Interstitial ordering on the simple cubic lattice, with V₁, V₂ and W

The infinite simple cubic lattice consists of the integer points (x, y, z), with metric R² = x² + y² + z². Each site has an occupation n = 0 or 1, and H = Σ V nᵢnⱼ + Σ W nᵢnⱼnₖ, counting each pair once, with couplings labelled by symmetry class. The particles model guest atoms in the tetrahedral holes of an fcc metal, ignoring any lower symmetry of the host. W acts on every image of the right triangle (0,0,0), (1,1,0), (0,0,1) (24 per site).

class | R² | example | pairs per site
1 | 1 | (0,0,0) to (1,0,0) | 3
2 | 2 | (0,0,0) to (1,1,0) | 6

Bound the least energy per site E₀ at each filling θ from 0 to 1, for (V₁, V₂, W) = (10, −4, −1), (12, 1, 3), (−5, 1, 1), (6, 4, 1) and (10, 7, 1).

With spatial averages θ = ⟨n⟩, P = ⟨nᵢnⱼ⟩ and T = ⟨nᵢnⱼnₖ⟩, the energy per site is E = 3V₁P₁ + 6V₂P₂ + 24WT. An inequality that holds in every state of a small cluster can be averaged over all the cluster's symmetry images. That makes it a linear constraint on these moments in any configuration, periodic or not. Below, a, b, c, … are the values on a cluster's sites, in order, and brackets give the classes of their pairs. Coexisting domains of two structures attain the chord between their points (θ, E). Kanamori's method proves a chord to be E₀ by writing E minus the chord as a sum of nonnegative terms.

For (10, −4, −1), E = 30P₁ − 24P₂ − 24T. A search of periodic cells suggests these structures, with moments (θ, P₁, P₂, T):
I: the empty lattice; (0, 0, 0, 0); E = 0
II: particles only where x + y + z ≡ 0 mod 2 (2-site cell); (1/2, 0, 1/2, 0); E = −12
III: the full lattice; (1, 1, 1, 1); E = −18

On the right triangle a (0,0,0), b (1,1,0), c (0,0,1) [ac in class 1; abc in T], L₁ = ⟨ac(1−b)⟩ = P₁ − T ≥ 0.
On the right triangle a (0,0,0), b (1,1,0), c (0,0,1) [ac in class 1; ab in 2; abc in T], L₂ = ⟨a(1−b)(1−c)⟩ = θ − P₁ − P₂ + T ≥ 0.
Chord I–II is exact, as E + 24θ = 48L₁ + 24L₂ + 6P₁ ≥ 0.
On (0,0,0), (1,0,0) [in class 1], L₃ = ⟨(1−a)(1−b)⟩ = 1 − 2θ + P₁ ≥ 0.
Chord II–III is exact, as E − (−12θ − 6) = 48L₁ + 24L₂ + 6L₃ ≥ 0.

So at chemical potential μ the ground state has θ = 1/2 for −24 < μ < −12. A linear program at fixed θ also bounds E₀, starting from the range that the one-site moment leaves each term alone (Fréchet's inequalities). The table gives its bound at the θ of II as larger clusters are admitted, and the gap there, relative to the 21/2 by which II beats a random arrangement with the same θ, which has E = −3/2.

θ | 1/2 | gap
each term alone (Fréchet) | −24 | 114%
plus L on ≤ 3 sites | −12 | 0

For (12, 1, 3), E = 36P₁ + 6P₂ + 72T. The candidates are:
I: θ = 0, E = 0
IV: particles only at (0,0,0), with periods (1,1,1), (1,−1,1), (−1,1,1) (4-site cell); (1/4, 0, 0, 0); E = 0
II: θ = 1/2, E = 3
V: vacancies only at (0,0,0), (1,1,0), (1,0,1), with periods (2,0,0), (0,2,0), (0,0,2) (8-site cell); (5/8, 1/4, 1/2, 1/8); E = 21
VI: vacancies only where 2x + 2y + z ≡ 0 mod 4 (4-site cell); (3/4, 1/2, 7/12, 1/3); E = 91/2
VII: vacancies only at (0,0,0), with periods (2,0,0), (0,2,0), (0,0,2) (8-site cell); (7/8, 3/4, 3/4, 5/8); E = 153/2
III: θ = 1, E = 114

Chord I–IV is exact, as E = 36P₁ + 6P₂ + 72T ≥ 0.
On the square a (0,0,0), b (1,0,0), c (0,1,0), d (1,1,0) [ab, ac, bd, cd in 1; ad, bc in 2], the integer N = a+b+c+d has ⟨N⟩ = 4θ and ⟨N²⟩ = 4θ + 8P₁ + 4P₂, so (N−1)(N−2) ≥ 0 gives L₄ = 1 − 4θ + 4P₁ + 2P₂ ≥ 0.
Chord IV–II is exact, as E − (12θ − 3) = 3L₄ + 24P₁ + 72T ≥ 0.
On the sites of L₄, N = a+b+c+d has ⟨N⟩ = 4θ and ⟨N²⟩ = 4θ + 8P₁ + 4P₂, so (N−2)(N−3) ≥ 0 gives L₅ = 3 − 8θ + 4P₁ + 2P₂ ≥ 0.
On the rectangle a (0,0,0), b (1,1,0), c (0,0,1), d (1,1,1), add these lines, whose means follow the arrows:
  −(a + b + c + d) → −4θ
  abc + abd + acd + bcd → 4T
Over 2⁴ states the least sum is −2, so L₆ = 1 − 2θ + 2T ≥ 0.
Chord II–V is exact, as E − (144θ − 69) = 24L₃ + 3L₅ + 36L₆ ≥ 0.
On the cube a (0,0,0), b (1,0,0), c (0,1,0), d (1,1,0), e (0,0,1), f (1,0,1), g (0,1,1), k (1,1,1), add:
  −17(a + b + c + d + e + f + g + k) → −136θ
  3(ab + ac + ae + bd + bf + cd + cg + dk + ef + eg + fk + gk) → 36P₁
  3(ad + af + ag + bc + be + bk + ce + ck + df + dg + ek + fg) → 36P₂
  abg + abk + acf + ack + ade + adk + aek + afk + agk + bcf + bcg + bde + bdg + beg + bfg + bgk + cde + cdf + cef + cfg + cfk + def + deg + dek → 24T
Over 2⁸ states the least sum is −55, so L₇ = 55 − 136θ + 36P₁ + 36P₂ + 24T ≥ 0.
Chord V–VI is exact, as E − (196θ − 203/2) = (204/5)L₂ + 30L₃ + (13/10)L₇ ≥ 0.
On the sites of L₇, add:
  −7(e + g) − 9(f + k) − 10(a + b + c + d) → −72θ
  2(ab + ac + bd + bf + cd + dk + fk) + ae + cg → 16P₁
  2(ad + af + bc + ck) + ag + be + bk + ce + df + dg + ek + fg → 16P₂
  aek + agk + beg + bgk + cef + cfg + def + deg → 8T
Over 2⁸ states the least sum is −34, so L₈ = 17 − 36θ + 8P₁ + 8P₂ + 4T ≥ 0.
Chord VI–VII is exact, as E − (248θ − 281/2) = 46L₂ + 30L₃ + (13/2)L₈ ≥ 0.
On (0,0,0), (1,1,0) [in class 2], L₉ = ⟨(1−a)(1−b)⟩ = 1 − 2θ + P₂ ≥ 0.
Chord VII–III is exact, as E − (300θ − 186) = 72L₂ + 108L₃ + 78L₉ ≥ 0.
So θ = 1/4 for 0 < μ < 12, θ = 1/2 for 12 < μ < 144, θ = 5/8 for 144 < μ < 196, θ = 3/4 for 196 < μ < 248 and θ = 7/8 for 248 < μ < 300.

For (−5, 1, 1), E = −15P₁ + 6P₂ + 24T. The candidates are:
I: θ = 0, E = 0
VIII: particles only where z ≡ 0 mod 2 (2-site cell); (1/2, 1/3, 1/6, 0); E = −4
IX: vacancies only at (0,0,0), (1,0,0), (0,0,1), with periods (2,0,0), (0,2,0), (0,0,2) (8-site cell); (5/8, 5/12, 1/3, 1/8); E = −5/4
X: vacancies only at (0,0,0), with periods (1,0,0), (0,2,0), (0,0,2) (4-site cell); (3/4, 7/12, 1/2, 1/3); E = 9/4
VII: θ = 7/8, E = 33/4
III: θ = 1, E = 15

On (0,0,0), (1,0,0), (0,1,0) [ab, ac in 1; bc in 2], (b+c−a)(b+c−a−1) ≥ 0 gives L₁₀ = θ − 2P₁ + P₂ ≥ 0.
Chord I–VIII is exact, as E + 8θ = L₂ + 7L₁₀ + 23T ≥ 0.
On the regular tetrahedron a (0,0,0), b (1,1,0), c (1,0,1), d (0,1,1) [all pairs in class 2], N = a+b+c+d has ⟨N⟩ = 4θ and ⟨N²⟩ = 4θ + 12P₂, so (N−2)(N−3) ≥ 0 gives L₁₁ = 3 − 8θ + 6P₂ ≥ 0.
Chord VIII–IX is exact, as E − (22θ − 15) = 15L₂ + (9/2)L₆ + (7/2)L₁₁ ≥ 0.
Chord IX–X is exact, as E − (28θ − 75/4) = (102/5)L₂ + (3/20)L₇ + (7/2)L₁₁ ≥ 0.
Chord X–VII is exact, as E − (48θ − 135/4) = 21L₂ + (3/4)L₈ + 21L₉ ≥ 0.
Chord VII–III is exact, as E − (54θ − 39) = 24L₂ + 9L₃ + 30L₉ ≥ 0.
So θ = 1/2 for −8 < μ < 22, θ = 5/8 for 22 < μ < 28, θ = 3/4 for 28 < μ < 48 and θ = 7/8 for 48 < μ < 54. At θ = 1/2 the linear program's bound, with Fréchet's inequalities always kept, drops from −4 to −9/2 without L₂. No other single L matters there.

For (6, 4, 1), E = 18P₁ + 24P₂ + 24T. The candidates are:
I: θ = 0, E = 0
IV: θ = 1/4, E = 0
XI: particles only at (0,0,0), (1,1,0), (0,0,1), with periods (2,0,0), (0,2,0), (0,0,2) (8-site cell); (3/8, 1/12, 1/12, 1/24); E = 9/2
VIII: θ = 1/2, E = 10
IX: θ = 5/8, E = 37/2
X: θ = 3/4, E = 61/2
VII: θ = 7/8, E = 93/2
III: θ = 1, E = 66

Chord I–IV is exact, as E = 18P₁ + 24P₂ + 24T ≥ 0.
On the sites of L₁₁, N = a+b+c+d has ⟨N⟩ = 4θ and ⟨N²⟩ = 4θ + 12P₂, so (N−1)(N−2) ≥ 0 gives L₁₂ = 1 − 4θ + 6P₂ ≥ 0.
On the sites of L₇, add:
  −3(a + b + c + d + e + f + g + k) → −24θ
  ab + ac + ae + bd + bf + cd + cg + dk + ef + eg + fk + gk → 12P₁
  ad + af + ag + bc + be + bk + ce + ck + df + dg + ek + fg → 12P₂
  abg + abk + acf + ack + ade + adk + aek + afk + agk + bcf + bcg + bde + bdg + beg + bfg + bgk + cde + cdf + cef + cfg + cfk + def + deg + dek → 24T
Over 2⁸ states the least sum is −6, so L₁₃ = 1 − 4θ + 2P₁ + 2P₂ + 4T ≥ 0.
Chord IV–XI is exact, as E − (36θ − 9) = (3/2)L₄ + (3/2)L₁₂ + 6L₁₃ ≥ 0.
On the sites of L₇, add:
  −7(a + b + c + d + e + f + g + k) → −56θ
  2(ab + ac + ae + bd + bf + cd + cg + dk + ef + eg + fk + gk) → 24P₁
  2(ad + af + ag + bc + be + bk + ce + ck + df + dg + ek + fg) → 24P₂
  abg + abk + acf + ack + ade + adk + aek + afk + agk + bcf + bcg + bde + bdg + beg + bfg + bgk + cde + cdf + cef + cfg + cfk + def + deg + dek → 24T
Over 2⁸ states the least sum is −16, so L₁₄ = 2 − 7θ + 3P₁ + 3P₂ + 3T ≥ 0.
Chord XI–VIII is exact, as E − (44θ − 12) = L₁₂ + 3L₁₃ + 4L₁₄ ≥ 0.
On the sites of L₇, add:
  −9(a + b + c + d + e + f + g + k) → −72θ
  2(ab + ac + ae + bd + bf + cd + cg + dk + ef + eg + fk + gk) → 24P₁
  2(ad + af + ag + bc + be + bk + ce + ck + df + dg + ek + fg) → 24P₂
  abg + abk + acf + ack + ade + adk + aek + afk + agk + bcf + bcg + bde + bdg + beg + bfg + bgk + cde + cdf + cef + cfg + cfk + def + deg + dek → 24T
Over 2⁸ states the least sum is −24, so L₁₅ = 1 − 3θ + P₁ + P₂ + T ≥ 0.
Chord VIII–IX is exact, as E − (68θ − 24) = 3L₆ + L₁₁ + 18L₁₅ ≥ 0.
Chord IX–X is exact, as E − (96θ − 83/2) = (36/5)L₂ + (7/10)L₇ + L₁₁ ≥ 0.
Chord X–VII is exact, as E − (128θ − 131/2) = 10L₂ + (7/2)L₈ + 6L₉ ≥ 0.
Chord VII–III is exact, as E − (156θ − 90) = 24L₂ + 42L₃ + 48L₉ ≥ 0.
So θ = 1/4 for 0 < μ < 36, θ = 3/8 for 36 < μ < 44, θ = 1/2 for 44 < μ < 68, θ = 5/8 for 68 < μ < 96, θ = 3/4 for 96 < μ < 128 and θ = 7/8 for 128 < μ < 156. At θ = 5/8 the linear program's bound drops from 37/2 to 73/4 without L₁₁. No other single L matters there.

For (10, 7, 1), E = 30P₁ + 42P₂ + 24T. The candidates are:
I: θ = 0, E = 0
IV: θ = 1/4, E = 0
XI: θ = 3/8, E = 7
XII: particles only where y + z ≡ 0 mod 2 (2-site cell); (1/2, 1/6, 1/6, 1/6); E = 16
IX: θ = 5/8, E = 59/2
X: θ = 3/4, E = 93/2
VII: θ = 7/8, E = 69
III: θ = 1, E = 96

Chord I–IV is exact, as E = 30P₁ + 42P₂ + 24T ≥ 0.
Chord IV–XI is exact, as E − (56θ − 14) = (9/2)L₄ + (7/2)L₁₂ + 6L₁₃ ≥ 0.
Chord XI–XII is exact, as E − (72θ − 20) = (3/2)L₄ + (5/2)L₁₂ + 8L₁₄ ≥ 0.
On the sites of L₇, add:
  −14(a + b + c + d + e + f + g + k) → −112θ
  3(ab + ac + ae + bd + bf + cd + cg + dk + ef + eg + fk + gk) → 36P₁
  3(ad + af + ag + bc + be + bk + ce + ck + df + dg + ek + fg) → 36P₂
  abg + abk + acf + ack + ade + adk + aek + afk + agk + bcf + bcg + bde + bdg + beg + bfg + bgk + cde + cdf + cef + cfg + cfk + def + deg + dek → 24T
Over 2⁸ states the least sum is −40, so L₁₆ = 10 − 28θ + 9P₁ + 9P₂ + 6T ≥ 0.
Chord XII–IX is exact, as E − (108θ − 38) = 2L₁₁ + 12L₁₅ + 2L₁₆ ≥ 0.
Chord IX–X is exact, as E − (136θ − 111/2) = (12/5)L₂ + (9/10)L₇ + 2L₁₁ ≥ 0.
Chord X–VII is exact, as E − (180θ − 177/2) = 6L₂ + (9/2)L₈ + 12L₉ ≥ 0.
Chord VII–III is exact, as E − (216θ − 120) = 24L₂ + 54L₃ + 66L₉ ≥ 0.
So θ = 1/4 for 0 < μ < 56, θ = 3/8 for 56 < μ < 72, θ = 1/2 for 72 < μ < 108, θ = 5/8 for 108 < μ < 136, θ = 3/4 for 136 < μ < 180 and θ = 7/8 for 180 < μ < 216.

The searches whose results were kept took 2 s.